Which occupied and virtual blocks of T1 and T2 matter: 8 electrons in 7 orbitals of VS₂⁺ with its V–S2 and V–S3 bonds stretched to 2.65 Å

VS₂⁺, bent to 120°, with its V–S2 and V–S3 bonds stretched from 2.04 to 2.65 Å. It lies in the yz plane. We keep 8 electrons in 7 localized RHF/def2-SVP orbitals, and freeze the other 46. Filled in the mean field: 1 = s(S3), 2 = p(S3), 3 = dxz(V), 4 = dxy(V). Empty: 5 = πx*(V–S2), 6 = πx*(V–S3), 7 = s(V).

H = Σ h_pq E_pq + ½ Σ (pq|rs)(E_pq E_rs − δ_qr E_ps), where E_pq = a_p†a_q + b_p†b_q, and a and b annihilate up and down electrons. Our bounds are for this finite model, defined by these rounded integrals, with h_pq = h_qp, (pq|rs) = (qp|rs) = (rs|pq) and all others zero. Repulsion integrals under 3 were replaced by their mean field. All energies are in millihartree.
h11 = −3283, h22 = −2703, h33 = −3067, h44 = −2818, h55 = −1693, h66 = −2740, h77 = −2036, h12 = 6, h17 = 88, h27 = 8, h34 = −53, h35 = 135, h36 = 41, h45 = −489, h46 = 83, h56 = 100
(11|11) = 519, (11|22) = 472, (11|33) = 205, (11|44) = 227, (11|55) = 129, (11|66) = 441, (11|77) = 192, (22|22) = 471, (22|33) = 195, (22|44) = 212, (22|55) = 127, (22|66) = 394, (22|77) = 183, (33|33) = 683, (33|44) = 512, (33|55) = 253, (33|66) = 253, (33|77) = 312, (44|44) = 459, (44|55) = 262, (44|66) = 262, (44|77) = 279, (55|55) = 421, (55|66) = 143, (55|77) = 199, (66|66) = 421, (66|77) = 199, (77|77) = 239
(12|12) = 102, (14|14) = 12, (16|16) = 88, (17|17) = 8, (24|24) = 3, (26|26) = 23, (27|27) = 3, (34|34) = 20, (35|35) = 11, (36|36) = 11, (37|37) = 10, (45|45) = 74, (46|46) = 74, (47|47) = 7, (56|56) = 8, (57|57) = 3, (67|67) = 3
(11|17) = −33, (11|34) = 16, (11|35) = −5, (11|36) = 23, (11|45) = 34, (11|46) = 86, (11|56) = 8, (22|17) = −27, (22|34) = 13, (22|35) = −5, (22|36) = 19, (22|45) = 31, (22|46) = 73, (22|56) = 7, (33|12) = −3, (33|27) = −4, (33|35) = −51, (33|36) = −51, (33|45) = 132, (33|46) = −132, (33|56) = −50, (44|17) = −3, (44|35) = −31, (44|36) = −31, (44|45) = 101, (44|46) = −101, (44|56) = −39, (55|12) = −6, (55|27) = −3, (55|34) = −15, (55|35) = 14, (55|36) = −9, (55|45) = −59, (55|46) = −47, (66|17) = −23, (66|34) = 15, (66|35) = −9, (66|36) = 14, (66|45) = 47, (66|46) = 59, (77|17) = −3, (77|35) = −13, (77|36) = −13, (77|45) = 38, (77|46) = −38, (77|56) = −14
(12|27) = −5, (12|45) = 3, (13|14) = 4, (13|16) = 9, (14|16) = 32, (15|16) = 5, (16|67) = −5, (17|46) = −9, (24|26) = 8, (34|35) = 7, (34|36) = −7, (34|45) = 3, (34|46) = 3, (35|45) = −22, (35|46) = 11, (35|56) = 6, (36|45) = −11, (36|46) = 22, (36|56) = 6, (45|46) = −32, (45|56) = −20, (46|56) = 20

We want the energy E of the lowest singlet to within 0.4, using only some blocks of the three-index conditions. A block takes each factor from one class of the mean field's orbitals: occupied (o), {1,2,3,4}; virtual (v), {5,6,7}. The variational 2-RDM (two-electron reduced density matrix) lower bound, or bootstrap, is a semidefinite program. Its unknowns are the one- and two-body moments (expectation values), and it minimizes ⟨H⟩ under conditions that the true state meets. The moments that it finds, the minimizer, need not be those of any state. They can be taken real, and averaged over spin rotations and the changes of orbitals' signs that leave H unchanged. We start with the sum rules ⟨N⟩ = 8, ⟨E_pq N⟩ = 8⟨E_pq⟩ and ⟨S²⟩ = 0, and with ⟨O†O⟩ ≥ 0 for every O that removes two electrons (the P condition), adds two (Q) or moves one (G). At each step we try further conditions, shortlist them, and from that list keep the cheapest that meets the target, or else the cheapest that gains at least half as much as the best. A new block can be a matrix of its own, or share one with other blocks, which adds the entries between them. If it joins the last matrix that we kept, we count only the rise in cost.

For orbital 1, say, α1 = a1†a1, β1 = b1†b1, α1′ = 1 − α1, n1 = E11, m1 = 2 − n1, q1 = n1 − 1, S1 is its spin, and s1 projects on single occupation. A configuration lists the number of electrons in each orbital. The upper bound comes from a trial state, here the lowest singlet eigenvector, at −14701.960. Its main configurations, with their weights rounded down, are 2121110 64.2%, 2122100 20.1%, 2120120 12.8%, 2121200 1.0%, 2112110 0.73%, 2111120 0.21%. Numbers are computed in floating point unless they are called proved. Proved bounds are rounded outwards. Unproved energies and gains can be off by 1 in their last digit, as we round them so that they add up. Working uses the printed numbers, an expectation value given without working uses the unrounded moments, and a 0 may be a small number rounded.

Step 1. P, Q and G give −14705.532, which leaves a gap of 3.572. We show a few of the moments, rounded, in units of 10⁻⁴. We mostly pick ones that differ a lot from the trial state's, or that a test below depends on.
moment | meaning | trial state | minimizer
q5 | excess electrons in πx*(V–S2) | 113 | −926
s5 | πx*(V–S2) singly occupied | 9823 | 8756
q4q5 | excess electrons in dxy(V) times excess electrons in πx*(V–S2) | −19 | −1614
q5q6 | excess electrons in πx*(V–S2) times excess electrons in πx*(V–S3) | −127 | 1333
E64q5 | an electron from dxy(V) to πx*(V–S3), times excess electrons in πx*(V–S2) | −33 | −1220
E65m5 | an electron from πx*(V–S2) to πx*(V–S3), times holes in πx*(V–S2) | 553 | 1681
E54E64 | electrons from dxy(V) to πx*(V–S2) and from dxy(V) to πx*(V–S3) | 82 | 1678
Against the trial state, the minimizer changes the terms of H that move no electrons by −4.30. Among the others, it saves most on moving two electrons from dxy(V) to πx*(V–S2) and πx*(V–S3) (−10.22), then an electron from πx*(V–S2) to πx*(V–S3) (−7.14), then a pair from dxy(V) to πx*(V–S3) (−6.19).

To find the numbered tests, we scan thousands of simple three-index inequalities at the minimizer, and pick a few that it breaks, favouring short ones with a large estimated gain.

Erdahl's T1 condition is ⟨O†O + OO†⟩ ≥ 0 for any sum O of products of three annihilators. The three-body terms cancel.
(1) This tests the amplitude for moving an electron from dxy(V) to πx*(V–S3) with the T1 operators u = a4a5b5, v = a2b2a5 and w = a5b5a6, writing (u,v) for ⟨u†v + vu†⟩.
(u,u) = ⟨α4α5β5 + α4′α5′β5′⟩ = ⟨½ − ½ s5 + ½ q4q5⟩ = 5000 − ½(8756) + ½(−1614) = −185, which is already impossible
(v,v) = ⟨α2β2α5 + α2′β2′α5′⟩ = ⟨½ − ½ s2 + ½ q2q5⟩ = 5000 − ½(9267) + ½(−689) = 22
(w,w) = ⟨α5β5α6 + α5′β5′α6′⟩ = ⟨½ − ½ s5 + ½ q5q6⟩ = 5000 − ½(8756) + ½(1333) = 1288.5
(u,v) = ⟨−a4†b5†b2a2⟩ = ⟨−½ E42E52⟩ = −½(144) = −72
(u,w) = ⟨−a6†a4 + a6†a4α5 + a6†a4β5⟩ = ⟨½ E64q5⟩ = ½(−1220) = −610
(v,w) = ⟨−a6†b5†b2a2⟩ = ⟨−½ E52E62⟩ = −½(753) = −376.5
For O = 2u + v + w, (O,O) = 4(−185) + 22 + 1288.5 + 4(−72) + 4(−610) + 2(−376.5) = −2910.5, which is impossible. The trial state gives 276.

T2 is like T1, but for products of a creator followed by two annihilators. T2′ extends T2 by letting each of its two squares add its own single annihilators, on any of the same orbitals, to O.
(2) This tests the amplitude for moving an electron from πx*(V–S2) to πx*(V–S3) with the T2′ operators u = E65a5, v = m2a5 and w = n6a5.
(u,u) = ⟨½ − ½ s5 − ½ q5q6⟩ = 5000 − ½(8756) − ½(1333) = −44.5, which is already impossible
(v,v) = ⟨2 − 2 q2 − s2⟩ = 20000 − 2(572) − 9267 = 9589
(w,w) = ⟨2 + 2 q6 − s6⟩ = 20000 + 2(−937) − 5872 = 12254
(u,v) = ⟨½ E65 − ½ E65q2⟩ = ½(2121) − ½(−295) = 1208
(u,w) = ⟨½ E65 + ½ E65n6 − ½ E65m5⟩ = ½(2121) + ½(−17) − ½(1681) = 211.5
(v,w) = ⟨1 − q2 + q6 − q2q6⟩ = 10000 − 572 + (−937) − (−1012) = 9503
For O = 8u − 3v + 2w, (O,O) = 64(−44.5) + 9(9589) + 4(12254) − 48(1208) + 32(211.5) − 12(9503) = −32783, which is impossible. The trial state gives 20711.

A condition's cost is its number of Lagrange multipliers: one for an equation or inequality, and r(r + 1)/2 for each spin block with r rows, which makes 3724 for P, Q and G. Its least eigenvalue is that of its matrix at the current minimizer, in the moments' units, with a row for each distinct product of operators. Its gain is the rise in the bound when we add it and solve again.
condition | cost | least eigenvalue | gain
T1 on ooo | 220 | 621 | 0.000
T1 on oov | 1347 | −525 | 0.443
T1 on ovv | 744 | −363 | 0.493
T1 on vvv | 37 | 798 | 0.000
T2 on o†oo | 2380 | −401 | 0.133
T2 on o†ov | 5832 | −658 | 0.399
T2 on o†vv | 744 | 405 | 0.000
T2 on v†oo | 1347 | 600 | 0.000
T2 on v†ov | 3294 | −825 | 0.471
T2 on v†vv | 423 | −483 | 0.351
We keep T2 on v†vv, and the gap falls to 3.221.

Step 2.
moment | meaning | trial state | minimizer
q5 | excess electrons in πx*(V–S2) | 113 | −937
s4 | dxy(V) singly occupied | 6586 | 5235
s5 | πx*(V–S2) singly occupied | 9823 | 8678
q4q5 | excess electrons in dxy(V) times excess electrons in πx*(V–S2) | −19 | −1215
E54E64 | electrons from dxy(V) to πx*(V–S2) and from dxy(V) to πx*(V–S3) | 82 | 1689

(3) This tests the amplitude for moving an electron from dxy(V) to πx*(V–S3) with the T1 operators u = a2b2a5, v = a4a5b5 and w = a5b5a6.
(u,u) = ⟨α2β2α5 + α2′β2′α5′⟩ = ⟨½ − ½ s2 + ½ q2q5⟩ = 5000 − ½(9259) + ½(−581) = 80
(v,v) = ⟨α4α5β5 + α4′α5′β5′⟩ = ⟨½ − ½ s5 + ½ q4q5⟩ = 5000 − ½(8678) + ½(−1215) = 53.5
(w,w) = ⟨α5β5α6 + α5′β5′α6′⟩ = ⟨½ − ½ s5 + ½ q5q6⟩ = 5000 − ½(8678) + ½(691) = 1006.5
(u,v) = ⟨−a4†b5†b2a2⟩ = ⟨−½ E42E52⟩ = −½(180) = −90
(u,w) = ⟨−a6†b5†b2a2⟩ = ⟨−½ E52E62⟩ = −½(693) = −346.5
(v,w) = ⟨−a6†a4 + a6†a4α5 + a6†a4β5⟩ = ⟨½ E64q5⟩ = ½(−735) = −367.5
For O = 2u + 2v + w, (O,O) = 4(80) + 4(53.5) + 1006.5 + 8(−90) + 4(−346.5) + 4(−367.5) = −2035.5, which is impossible. The trial state gives 280.

(4) This tests the amplitude for moving two electrons from p(S3) to dxy(V) and πx*(V–S3) with the T2 operators u = b4†a2a4, v = b2†a4a6 and w = b5†a2a5.
(u,u) = ⟨α2α4β4′ + α2′α4′β4⟩ = ⟨½ s4 + ⅔ S2·S4⟩ = ½(5235) + ⅔(−3003) = 615.5
(v,v) = ⟨β2′α4α6 + β2α4′α6′⟩ = ⟨¼ − ¼ q2q4 − ¼ q2q6 + ¼ q4q6 + ⅓ S2·S4 + ⅓ S2·S6 + ⅓ S4·S6⟩ = 2500 − ¼(631) − ¼(−812) + ¼(−3967) + ⅓(−3003) + ⅓(1257) + ⅓(−2356) ≈ 186
(w,w) = ⟨α2α5β5′ + α2′α5′β5⟩ = ⟨½ s5 + ⅔ S2·S5⟩ = ½(8678) + ⅔(−4938) = 1047
(u,v) = ⟨a6†b4†b2a2⟩ = ⟨½ E42E62⟩ = ½(501) = 250.5
(u,w) = ⟨−a4†b5†b4a5⟩ = ⟨⅔ S4·S5⟩ = ⅔(1435) ≈ 957
(v,w) = 0
For O = 3u − 2v − 2w, (O,O) = 9(615.5) + 4(186) + 4(1047) − 12(250.5) − 12(957) + 8(0) = −4018.5, which is impossible. The trial state gives 178.

From here on we list a block on its own only if its least eigenvalue is negative, and among the six lowest for single blocks. We try only a few shared matrices: up to five that add a block to the last matrix that we kept and, from step 3, up to two that pair new blocks of the other type, T1 or T2. Where there are more to choose from, we compare their least eigenvalues, and favour low ones. We solve with 14 conditions, and list 10.
condition | cost | least eigenvalue | gain
T1 on oov | 1347 | −327 | 0.177
T1 on ovv | 744 | −236 | 0.188
T2 on o†oo | 2380 | −271 | 0.070
T2 on o†ov | 5832 | −398 | 0.167
T2 on v†ov | 3294 | −412 | 0.128
T2 on v†vv and o†oo in one matrix | 4324 | −271 | 0.070
T2 on v†vv and o†ov in one matrix | 8856 | −399 | 0.469
T2 on v†vv and o†vv in one matrix | 1824 | −163 | 0.149
T2 on v†vv and v†oo in one matrix | 2805 | −67 | 0.035
T2 on v†vv and v†ov in one matrix | 5562 | −413 | 0.409
We keep T2 on v†vv and v†ov in one matrix, and the gap falls to 2.812.

Step 3.
moment | meaning | trial state | minimizer
q5 | excess electrons in πx*(V–S2) | 113 | −897
s5 | πx*(V–S2) singly occupied | 9823 | 8694
E42² | a pair from p(S3) to dxy(V) | 0 | 420
E52E62 | electrons from p(S3) to πx*(V–S2) and from p(S3) to πx*(V–S3) | 0 | 709
E54E64 | electrons from dxy(V) to πx*(V–S2) and from dxy(V) to πx*(V–S3) | 82 | 1345

(5) This tests the amplitude for moving a pair from p(S3) to dxy(V) with the T2′ operators u = E42a2, v = q2a4 and w = q2a5.
(u,u) = ⟨½ − ½ s2 − ½ q2q4⟩ = 5000 − ½(9372) − ½(521) = 53.5
(v,v) = ⟨1 − s2⟩ = 10000 − 9372 = 628
(w,w) = ⟨1 − s2⟩ = 10000 − 9372 = 628
(u,v) = ⟨−E42²⟩ = −420
(u,w) = ⟨−E42E52⟩ = −209
(v,w) = 0
For O = 3u + v + w, (O,O) = 9(53.5) + 628 + 628 + 6(−420) + 6(−209) + 2(0) = −2036.5, which is impossible. The trial state gives 15.1.

(6) This tests the amplitude for moving an electron from dxy(V) to πx*(V–S3) with the T2 operators u = b2†a4a5, v = b4†a2a4 and w = b6†a2a4.
(u,u) = ⟨β2′α4α5 + β2α4′α5′⟩ = ⟨¼ − ¼ q2q4 − ¼ q2q5 + ¼ q4q5 + ⅓ S2·S4 + ⅓ S2·S5 + ⅓ S4·S5⟩ = 28
(v,v) = ⟨α2α4β4′ + α2′α4′β4⟩ = ⟨½ s4 + ⅔ S2·S4⟩ = 661
(w,w) = ⟨α2α4β6′ + α2′α4′β6⟩ = ⟨¼ + ¼ q2q4 − ¼ q2q6 − ¼ q4q6 + ⅓ S2·S4 + ⅓ S2·S6 + ⅓ S4·S6⟩ = 2241
(u,v) = ⟨a5†b4†b2a2⟩ = ⟨½ E42E52⟩ = 104
(u,w) = ⟨a5†b6†b2a2⟩ = ⟨½ E52E62⟩ = 354
(v,w) = ⟨b6†b4 − b6†b4α2 − b6†b4α4⟩ = ⟨−⅓ E64 + ½ E64m4 − ⅓ E64q2 − ⅙ E24E62⟩ = −1074
For O = 4u − 3v − 2w, (O,O) = 16(28) + 9(661) + 4(2241) − 24(104) − 16(354) + 12(−1074) = −5687, which is impossible. The trial state gives 359.

We solve with 14 conditions, and list 10.
condition | cost | least eigenvalue | gain
T1 on oov | 1347 | −214 | 0.144
T1 on ovv | 744 | −74 | 0.069
T2 on o†oo | 2380 | −185 | 0.044
T2 on o†ov | 5832 | −206 | 0.112
T2 on v†vv, v†ov and o†oo in one matrix | 9796 | −310 | 0.523
T2 on v†vv, v†ov and o†ov in one matrix | 17496 | −310 | 1.212
T2 on v†vv, v†ov and o†vv in one matrix | 4848 | −163 | 0.334
T2 on v†vv, v†ov and v†oo in one matrix | 6909 | −206 | 0.292
T1 on oov and vvv in one matrix | 1786 | −356 | 0.260
T1 on oov and ovv in one matrix | 4035 | −342 | 1.447
We keep T1 on oov and ovv in one matrix, and the gap falls to 1.365.

Step 4.
moment | meaning | trial state | minimizer
q5 | excess electrons in πx*(V–S2) | 113 | −549
s5 | πx*(V–S2) singly occupied | 9823 | 9039
q2q4 | excess electrons in p(S3) times excess electrons in dxy(V) | 0 | 487
q4q5 | excess electrons in dxy(V) times excess electrons in πx*(V–S2) | −19 | −576
E63 | an electron from dxz(V) to πx*(V–S3) | −787 | −293
Against the trial state, the minimizer changes the terms of H that move no electrons by +3.04. Among the others, it saves most on moving an electron from dxz(V) to πx*(V–S3) (−5.65), then two electrons from dxy(V) to πx*(V–S2) and πx*(V–S3) (−2.57), then an electron from dxy(V) to πx*(V–S2) (−2.33).

(7) This tests the amplitude for moving an electron from dxz(V) to dxy(V) with the T2 operators u = b2†a4a5, v = b2†a4a6 and w = b2†a3a5.
(u,u) = ⟨β2′α4α5 + β2α4′α5′⟩ = ⟨¼ − ¼ q2q4 − ¼ q2q5 + ¼ q4q5 + ⅓ S2·S4 + ⅓ S2·S5 + ⅓ S4·S5⟩ = 38
(v,v) = ⟨β2′α4α6 + β2α4′α6′⟩ = ⟨¼ − ¼ q2q4 − ¼ q2q6 + ¼ q4q6 + ⅓ S2·S4 + ⅓ S2·S6 + ⅓ S4·S6⟩ = 110
(w,w) = ⟨β2′α3α5 + β2α3′α5′⟩ = ⟨¼ − ¼ q2 + ¼ q5 + ¼ q2m3 − ¼ q2q5 − ¼ m3q5 + ⅓ S2·S3 + ⅓ S2·S5 + ⅓ S3·S5⟩ = 759
(u,v) = ⟨−a6†a5β2 + a6†a5α4⟩ = ⟨−⅙ E65 − ⅓ E65q2 + ⅙ E65q4 − ⅙ E25E62 − ⅙ E45E64⟩ = 75
(u,w) = ⟨−a4†a3β2 + a4†a3α5⟩ = ⟨−⅙ E43 − ⅓ E43q2 + ⅙ E43q5 − ⅙ E23E42 − ⅙ E53E45⟩ = 179
(v,w) = ⟨a4†a6†a5a3⟩ = ⟨⅙ E43E65 − ⅙ E63E45⟩ = 12
For O = 4u − 2v − w, (O,O) = 16(38) + 4(110) + 759 − 16(75) − 8(179) + 4(12) = −777, which is impossible. The trial state gives 441.

We solve with 10 conditions, and list 6.
condition | cost | least eigenvalue | gain
T2 on o†oo | 2380 | −11 | 0.010
T2 on o†ov | 5832 | −43 | 0.027
T1 on oov, ovv and ooo in one matrix | 2020 | −34 | 0.194
T1 on oov, ovv and vvv in one matrix | 739 | −88 | 0.123
T2 on o†ov and v†oo in one matrix | 12651 | −66 | 0.047
T2 on o†oo and o†ov in one matrix | 15508 | −45 | 0.060
We keep T1 on oov, ovv and vvv in one matrix, and the gap falls to 1.242.

Step 5.
moment | meaning | trial state | minimizer
q5 | excess electrons in πx*(V–S2) | 113 | −493
s2 | p(S3) singly occupied | 9998 | 9549
s5 | πx*(V–S2) singly occupied | 9823 | 9092
q2q4 | excess electrons in p(S3) times excess electrons in dxy(V) | 0 | 506
E63 | an electron from dxz(V) to πx*(V–S3) | −787 | −335

(8) This tests a diagonal element of T2 on p(S3) and dxy(V), with u = E42a2.
(u,u) = ⟨½ − ½ s2 − ½ q2q4⟩ = 5000 − ½(9549) − ½(506) = −27.5, which is impossible. The trial state gives 1.1.

We solve with 8 conditions, and list 5.
condition | cost | least eigenvalue | gain
T2 on o†oo | 2380 | −33 | 0.016
T2 on o†ov | 5832 | −48 | 0.028
T1 on oov, ovv, vvv and ooo in one matrix | 2184 | −36 | 0.153
T2 on o†oo and o†ov in one matrix | 15508 | −50 | 0.069
T2 on o†ov and o†vv in one matrix | 10608 | −49 | 0.032
We keep T1 on oov, ovv, vvv and ooo in one matrix, and the gap falls to 1.089.

In one more step we solve with 6 conditions, but the one that we would keep narrows the gap by only 3%. We stop without it.

These five additions cost 12943, and fall short of the target. Leaving out each matrix in turn would lose 0.000 and 1.723. For comparison, P, Q and G would leave 1.089 with all of T1 at a cost of 6958, or 0.285 with all of T2′ at a cost of 74781.

For the conditions that we kept, the Lagrange multipliers write H as a constant plus terms with nonnegative expectation values (a sum-of-squares certificate, too long to print). Rounding them and the trial state, checking in exact arithmetic and rounding the result outwards proves −14703.050 ≤ E ≤ −14701.960.
Evaluating the certificate in the trial state shows where the remaining gap is, rounded so as to add up: 0.041 in P, 0.157 in Q, 0.547 in G and 0.344 in T1 on oov, ovv, vvv and ooo in one matrix. The other condition has under 0.001.